Four estimates tested against bounds for two bosons and an impurity on a pentagon

The bonds ⟨ij⟩ are 1–2, 1–5, 2–3, 3–4, 4–5. Two bosons hop with amplitude −t and an impurity with −t′. Two bosons on one site have energy U, and each boson on the impurity's site adds V. On which side of the lowest eigenvalue E₀ do the usual estimates from three moments of a state φ fall?
  (a) t = 3; t′ = 4; U = −2; V = 2; φ is spread over all configurations
  (b) t = 1; t′ = 2; U = 6; V = −4; φ is built from a configuration of lowest energy

Bounds are rounded outwards (lower ones down, upper ones up), while estimates and Ritz values are rounded to the nearest. Percentages come from the rounded numbers as printed.

(a) Let ψ depend on the particles' sites, in the order named. No off-diagonal element is positive, so by Perron–Frobenius some ground state is nonnegative and has every symmetry. Up to the site permutations (1 2 3 4 5) and (1 2)(3 5), and exchanging the bosons, the amplitudes (with their weights) are ψ₁ on [1,1,1] (5), ψ₂ on [1,1,2] (10), ψ₃ on [1,1,3] (10), ψ₄ on [1,2,1] (20), ψ₅ on [1,2,3] (20), ψ₆ on [1,2,4] (10), ψ₇ on [1,3,1] (20), ψ₈ on [1,3,2] (10), ψ₉ on [1,3,4] (20). The weight w counts the configurations that share an amplitude. H is symmetric for the squared norm Σ wψ², and ⟨H⟩ = Σ wψ(Hψ)/Σ wψ². On the amplitudes, H acts as
  (Hψ)₁ = 2ψ₁ − 8ψ₂ − 12ψ₄
  (Hψ)₂ = −4ψ₁ − 2ψ₂ − 4ψ₃ − 6ψ₄ − 6ψ₅
  (Hψ)₃ = −4ψ₂ − 6ψ₃ − 6ψ₅ − 6ψ₆
  (Hψ)₄ = −3ψ₁ − 3ψ₂ − 2ψ₄ − 4ψ₅ − 3ψ₇ − 3ψ₈
  (Hψ)₅ = −3ψ₂ − 3ψ₃ − 4ψ₄ − 4ψ₆ − 3ψ₇ − 3ψ₉
  (Hψ)₆ = −6ψ₃ − 8ψ₅ − 6ψ₉
  (Hψ)₇ = −3ψ₄ − 3ψ₅ − ψ₇ − 4ψ₈ − 7ψ₉
  (Hψ)₈ = −6ψ₄ − 8ψ₇ − 6ψ₉
  (Hψ)₉ = −3ψ₅ − 3ψ₆ − 7ψ₇ − 3ψ₈ − 4ψ₉

φ = (1, 1, 1, 1, 1, 1, 1, 1, 1) has Hφ = (−18, −22, −22, −18, −20, −20, −18, −20, −20) and H²φ = (356, 432, 460, 350, 398, 412, 352, 372, 386). Its means of H, H² and H³ are −2450/125, 48260/125, −951400/125, so its energy is η = −98/5, with variance σ² = 48/25 and third central moment κ = 3904/125. In the span of φ and Hφ, the Ritz values are η + y ± √(y² + σ²) with y = κ/(2σ²), here −172/15 ± √(14884/225 + 48/25) ≈ −19.717, −3.216, and φ's squared overlap with the lower state is p = [1 + y/√(y² + σ²)]/2 ≈ 0.993.

For any positive ψ, the lowest level is a weighted average of the entry-by-entry ratios Hψ/ψ, as the overlap of ψ with that nonnegative ground state shows. So the least ratio is a lower bound (Barta), while ⟨H⟩ is an upper bound. ψ = (34, 43, 47, 33, 39, 41, 32, 34, 36) gives Hψ = (−672, −842, −934, −651, −770, −810, −636, −670, −710), with ratios of about −19.76, −19.58, −19.87, −19.73, −19.74, −19.76, −19.875, −19.71, −19.72. The least gives E₀ ≥ −159/8 = −19.875, and ⟨H⟩ = (−114240 − 362060 − 438980 − 429660 − 600600 − 332100 − 407040 − 227800 − 511200)/(5780 + 18490 + 22090 + 21780 + 30420 + 16810 + 20480 + 11560 + 25920) ≤ −19.7523.

Hence −19.875 ≤ E₀ ≤ −19.7523, a gap of 0.69% of the trial energy's depth below the best unsymmetrized configuration (at −2). Numerically (uncertified) E₀ ≈ −19.7528, so the lower bound has over 99% of the slack.

Set against that enclosure, the estimates from φ (with the Ritz values and p unrounded) are
  Weinstein, η − σ: −20.986, below E₀
  Temple, η − σ²/(β − η) with the upper Ritz value for β: −19.717, above E₀
  Davidson, which multiplies the lower Ritz value's gain on η by 2 − p: −19.718, above E₀
  connected moments, η − σ⁴/κ: −19.718, above E₀
Temple's formula has returned the lower Ritz value, an upper bound: it needs a β that is at most the second level.

(b) Now
  (Hψ)₁ = −2ψ₁ − 4ψ₂ − 4ψ₄
  (Hψ)₂ = −2ψ₁ + 6ψ₂ − 2ψ₃ − 2ψ₄ − 2ψ₅
  (Hψ)₃ = −2ψ₂ + 4ψ₃ − 2ψ₅ − 2ψ₆
  (Hψ)₄ = −ψ₁ − ψ₂ − 6ψ₄ − 2ψ₅ − ψ₇ − ψ₈
  (Hψ)₅ = −ψ₂ − ψ₃ − 2ψ₄ − 2ψ₆ − ψ₇ − ψ₉
  (Hψ)₆ = −2ψ₃ − 4ψ₅ − 2ψ₉
  (Hψ)₇ = −ψ₄ − ψ₅ − 5ψ₇ − 2ψ₈ − 3ψ₉
  (Hψ)₈ = −2ψ₄ − 4ψ₇ − 2ψ₉
  (Hψ)₉ = −ψ₅ − ψ₆ − 3ψ₇ − ψ₈ − 2ψ₉

φ = (0, 0, 0, 1, 0, 0, 0, 0, 0) has Hφ = (−4, −2, 0, −6, −2, 0, −1, −2, 0) and H²φ = (40, 12, 8, 49, 15, 8, 17, 16, 7). Its means of H, H² and H³ are −120/20, 980/20, −8180/20, so η = −6, with σ² = 13 and κ = 41. The Ritz values are −115/26 ± √(1681/676 + 13) ≈ −8.358, −0.488, and p ≈ 0.700.

ψ = (38, 17, 10, 56, 28, 21, 57, 42, 34) gives Hψ = (−368, −162, −92, −546, −272, −200, −555, −408, −330), with ratios of about −9.68, −9.53, −9.2, −9.75, −9.71, −9.52, −9.74, −9.71, −9.71. The least gives E₀ ≥ −39/4 = −9.75, and ⟨H⟩ = (−69920 − 27540 − 9200 − 611520 − 152320 − 42000 − 632700 − 171360 − 224400)/(7220 + 2890 + 1000 + 62720 + 15680 + 4410 + 64980 + 17640 + 23120) ≤ −9.7213.

Hence −9.75 ≤ E₀ ≤ −9.7213, a gap of 0.50% of the trial energy's depth below the best unsymmetrized configuration (at −4). Numerically E₀ ≈ −9.7217, so the lower bound has 99% of the slack.

Set against that enclosure, the estimates from φ (with the Ritz values and p unrounded) are
  Weinstein: −9.606, above E₀
  Temple: −8.358, above E₀
  Davidson: −9.065, above E₀
  connected moments: −10.122, below E₀
Weinstein's interval η ± σ always holds some level, but here not the lowest.